Quantum Max Cut on a tree with 6 vertices

On 6 qubits, hᵢⱼ = (1 − SWAPᵢⱼ)/2 projects on a singlet. Bound the top eigenvalue λ of Σ hᵢⱼ over the 5 edges 1–2, 2–3, 3–4, 3–6, 5–6.

Bounds are rounded outwards (lower ones down, upper ones up). Percentages come from the printed bounds, and the share of λ that the matching achieves is rounded down.

Any state's score bounds λ from below. A maximum cut, {1,3,5} | {2,4,6}, takes every edge, and scores 5/2 as a product state. Singlets on the matching 1–2, 3–4, 5–6 leave 1/4 on the other edges, and score 3 + 2/4 = 3.5.

From above, a star of d edges has Σh ≤ (d+1)/2, so the positive parts of 2⟨h⟩ − 1 form a fractional matching. Its dual, yᵢ + yⱼ ≥ 1 with y = 1 on {1,3,5} (0 elsewhere), gives λ ≤ (5 + 3)/2 = 4.

Squares of Hermitian operators are nonnegative, and expand by h² = h and {hᵢⱼ, hᵢₖ} = (hᵢⱼ + hᵢₖ − hⱼₖ)/2. Images are under (1 5)(2 6).
  (8 − 7h₁₂ − 3h₂₃)² = 64 − 52.5h₁₂ − 28.5h₂₃ − 10.5h₁₃, weight 4, 2 images
  (10 − 3(h₂₃ + h₃₆) − 8h₃₄)² = 100 − 34.5(h₂₃ + h₃₆) − 72h₃₄ − 12(h₂₄ + h₄₆) − 4.5h₂₆, weight 3
The weighted sum is ≥ 0, with constant 2×4×64 + 3×100 = 812. Dropping non-edges, each coefficient of −h should reach 217:
  1–2, 5–6: 4×52.5 = 210, short by 7 each
  2–3, 3–6: 4×28.5 + 3×34.5 = 217.5
  3–4: 3×72 = 216, short by 1
Since h ≤ 1, λ ≤ (812 + 15)/217 < 3.8111.

Diagonalization certifies 3.72474 ≤ λ ≤ 3.72475. Measured from the lower end, the stars are 7.4% off and these squares 2.3%. At level k of a hierarchy, a semidefinite program finds the best sum of squares of degree-k polynomials in Paulis or swaps:
  Pauli level 1 (9 moments): λ ≤ 5.0001, 34% off
  swap level 1 (34 moments): λ ≤ 3.72475, <0.001% off
  Pauli level 2 (34 moments): λ ≤ 3.72475, <0.001% off
  swap level 2 (43 moments, 0.2 s): λ ≤ 3.72475, <0.001% off

Total spin 3 scores 0. For each lower total spin S, the top eigenvalue, and its bound from swap level 1 with ⟨hS²⟩ = S(S+1)⟨h⟩ imposed:
  S = 2, irrep [5,1], dimension 6 − 1 = 5: x/2 ≈ 2.151, where x² − 5x + 3 = 0; bound 2.152
  S = 1, irrep [4,2], dimension 15 − 6 = 9: 3.157; bound 3.173
  S = 0, irrep [3,3], dimension 20 − 15 = 5: x/2 ≈ 3.725, where x² − 10x + 19 = 0; bound 3.725
Only S = 0 has a bound reaching λ.

By the printed squares alone, the matching achieves 3.5/3.8111 ≥ 91.8% of λ.